Ground-space overlaps and the gap of a 5-state chain with a matrix-product ground state

On an infinite chain with the states |0⟩, |1⟩, |2⟩, |3⟩, |4⟩, Ω has amplitudes ⋯A(s₁)A(s₂)⋯, where
A(0) = [[0,0,1], [0,0,−1], [−1,0,0]]
A(1) = [[1,−1,0], [1,1,0], [0,0,1]]
A(2) = [[0,0,1], [0,0,−1], [−1,−1,0]]
A(3) = [[0,0,1], [0,0,1], [1,0,0]]
A(4) = [[1,1,0], [−1,−1,0], [0,0,−1]]
In H = Σhᵢ, each h projects 2 adjacent sites on the kernel of their density matrix in Ω. Bound the bulk gap Δ.

All bounds are rounded outwards (lower ones down, upper ones up). Percentages come from the printed bounds.

The entries of A(s₁)A(s₂) give the 2-site states that occur in Ω:
(1,1): −|00⟩ − |02⟩ + |03⟩ + 2|14⟩ − |20⟩ − |22⟩ + |23⟩ − |30⟩ − |32⟩ + |33⟩ + 2|41⟩
(1,2): −|02⟩ − 2|11⟩ + 2|14⟩ − |22⟩ − |32⟩
(1,3): |01⟩ − |04⟩ + 2|10⟩ + 2|12⟩ + |21⟩ − |24⟩ + |31⟩ − |34⟩ + 2|43⟩
(2,1): |00⟩ + |02⟩ − |03⟩ + 2|11⟩ + |20⟩ + |22⟩ − |23⟩ − |30⟩ − |32⟩ + |33⟩ − 2|41⟩
(2,2): |02⟩ + |22⟩ − |32⟩
(2,3): −|01⟩ + |04⟩ + 2|13⟩ − |21⟩ + |24⟩ + |31⟩ − |34⟩ − 2|43⟩
(3,1): −|01⟩ − |04⟩ − |10⟩ − |12⟩ + |13⟩ − 2|21⟩ + |31⟩ + |34⟩ + |40⟩ + |42⟩ − |43⟩
(3,2): |01⟩ − |04⟩ − |12⟩ − |31⟩ + |34⟩ + |42⟩
(3,3): −|00⟩ − |02⟩ − |03⟩ + |11⟩ − |14⟩ − 2|23⟩ + |30⟩ + |32⟩ + |33⟩ − |41⟩ + |44⟩
They span 9 of 25 dimensions. Products of length 2 span all 3×3 matrices and 3 sites have exactly 9 zero-energy states. So on any longer stretch those differ only by their end indices, and Ω is the infinite chain's only one.

Lower bounds. Let εₘ be the least nonzero level of m consecutive terms with open ends. Terms more than 1 apart commute, so their products are ≥ 0, and ‖h‖ ≤ 1. Squaring the block and adding its translates, as Knabe did, then gives Δ ≥ (mεₘ − 1)/(m − 1), which no length below makes positive. A semidefinite program also looks for a γ for which H² − γH splits into positive m-term pieces and positive distant products, so Δ ≥ γ.
m | largest matrix | εₘ ≥ | unknowns in the program | γ | seconds
2 | 63 | 0.1013 | 72 | fails (≈ −0.33) | 0.09
3 | 313 | 0.1042 | – | not run | 0.1

The transfer map E(X) = ΣA(s)XA(s)ᵀ is [[2,0,0,2,3], [0,0,−2,−2,−1], [0,−2,0,−2,−1], [2,2,2,2,3], [3,1,1,1,2]] on X₁₁,X₁₂,X₂₁,X₂₂,X₃₃ and [[0,−2,−1,−1], [2,2,3,1], [−1,−1,0,−2], [3,1,2,2]] on X₁₃,X₂₃,X₃₁,X₃₂. From x(x − 2)²(x − 6)(x² − 2x + 12)(x³ + 2x² + 6x + 4) = 0 its top eigenvalue is λ = 6, with left eigenvector L = [[4,1,0], [1,2,0], [0,0,4]] and right R = [[10,−3,0], [−3,8,0], [0,0,8]]. The next in modulus is 3.46e^(±0.41πi), so the correlation length is 1.82.

Inner products of n-site ground states are entries of Eⁿ, here block by block:
E²: [[17,7,7,11,18], [−7,−1,−5,−1,−6], [−7,−5,−1,−1,−6], [17,3,3,3,14], [14,2,2,6,14]]; [[−6,−4,−8,−2], [4,−2,6,−4], [−8,−2,−6,−4], [6,−4,4,−2]]
E³: [[110,26,26,46,106], [−34,2,−6,−10,−30], [−34,−6,2,−10,−30], [82,14,14,42,82], [82,22,22,46,84]]; [[−6,10,−10,14], [−22,−22,−18,−26], [−10,14,−6,10], [−18,−26,−22,−22]]
They fix δ = ‖G_XY G_YZ − G_XYZ‖, where G projects on the zero-energy states of adjacent stretches X, Y, Z. Following Fannes, Nachtergaele and Werner, cover the chain by blocks XY of m terms, s = |X| = |Z| sites apart. Each is at least εₘ(1 − G), and those projectors add up to an operator with gap at least 1 − 2δ. Averaging over the s placements gives Δ ≥ (s/m)εₘ(1 − 2δ):
2+1+2 sites: δ ≤ 0.803, no bound
2+2+2 sites: δ ≤ 0.407, Δ ≥ (2/3)·0.1042·0.186 ≥ 0.0129
Nachtergaele's martingale method instead sorts an excitation by the leftmost site Z at which it leaves the ground space. If YZ has n sites and m terms, X is infinite and δ√n < 1, then Δ ≥ εₘ(1 − δ√n)²/m:
∞+2+1 sites: δ ≤ 0.411, δ√3 ≤ 0.712, Δ ≥ 0.1013·0.288²/2 ≥ 0.00420
∞+3+1 sites: δ ≤ 0.249, δ√4 ≤ 0.498, Δ ≥ 0.1042·0.502²/3 ≥ 0.00875

One site has density matrix [[36,0,30,−12,0], [0,78,0,0,−19], [30,0,40,−6,0], [−12,0,−6,52,0], [0,−19,0,0,40]]/246. A single mode Σₓe^(ikx)(Oₓ − ⟨O⟩)Ω is orthogonal to Ω, so Δ is at most its energy f/S, where f and S are the Fourier sums over all x of ⟨O₀†HOₓ⟩ and of the connected Cₓ = ⟨O₀†Oₓ⟩. Cₓ and S come from unrounded values. The 9 best distinct bounds from the |s⟩⟨t|, with k the best multiple of π/2 or π/3 for each O:
O | ⟨O⟩ | C₀, C₁, C₂ | f | k | S | Δ ≤
|0⟩⟨1| | 0 | 13/41, 25/738, 25/2214 | 0.374 − 0.0234 cos k | 0 | 0.406 | 0.864
|1⟩⟨0| | 0 | 6/41, 25/738, 25/2214 | 0.126 + 0.00553 cos k | 0 | 0.235 | 0.560
|1⟩⟨2| | 0 | 20/123, 13/369, 7/1476 | 0.1433 + 0.004362 cos k | 0 | 49/216 | 0.651
|1⟩⟨3| | 0 | 26/123, 25/738, −47/1476 | 0.1875 + 0.02788 cos k | π/3 | 0.3308 | 0.609
|1⟩⟨4| | −19/246 | 0.157, 0.0333, −11/20172 | 0.1354 + 0.01438 cos k | 0 | 0.2262 | 0.663
|2⟩⟨4| | 0 | 20/123, 0, −20/1107 | 0.194 + 0.00958 cos k | π/2 | 76/369 | 0.942
|3⟩⟨1| | 0 | 13/41, 25/738, −47/1476 | 0.3310 + 0.02114 cos k | π/3 | 0.4365 | 0.783
|3⟩⟨4| | 0 | 20/123, −5/246, −31/4428 | 0.17840 − 0.044584 cos k | π/2 | 0.18035 | 0.990
|4⟩⟨2| | 0 | 20/123, 0, −20/1107 | 0.1962 + 0.01195 cos k | π/2 | 76/369 | 0.953
Optimizing a plane wave of one tensor that replaces the A's on 1, 2, 3 sites (36, 180, 900 parameters, 7 s) gives Δ ≤ 0.0741, 0.0661, 0.0650 at k = 19π/48.

So 0.0129 ≤ Δ ≤ 0.0650, a width of 80% of the upper bound. Overlapping blocks reach 20% of the upper bound, and the martingale method 13%.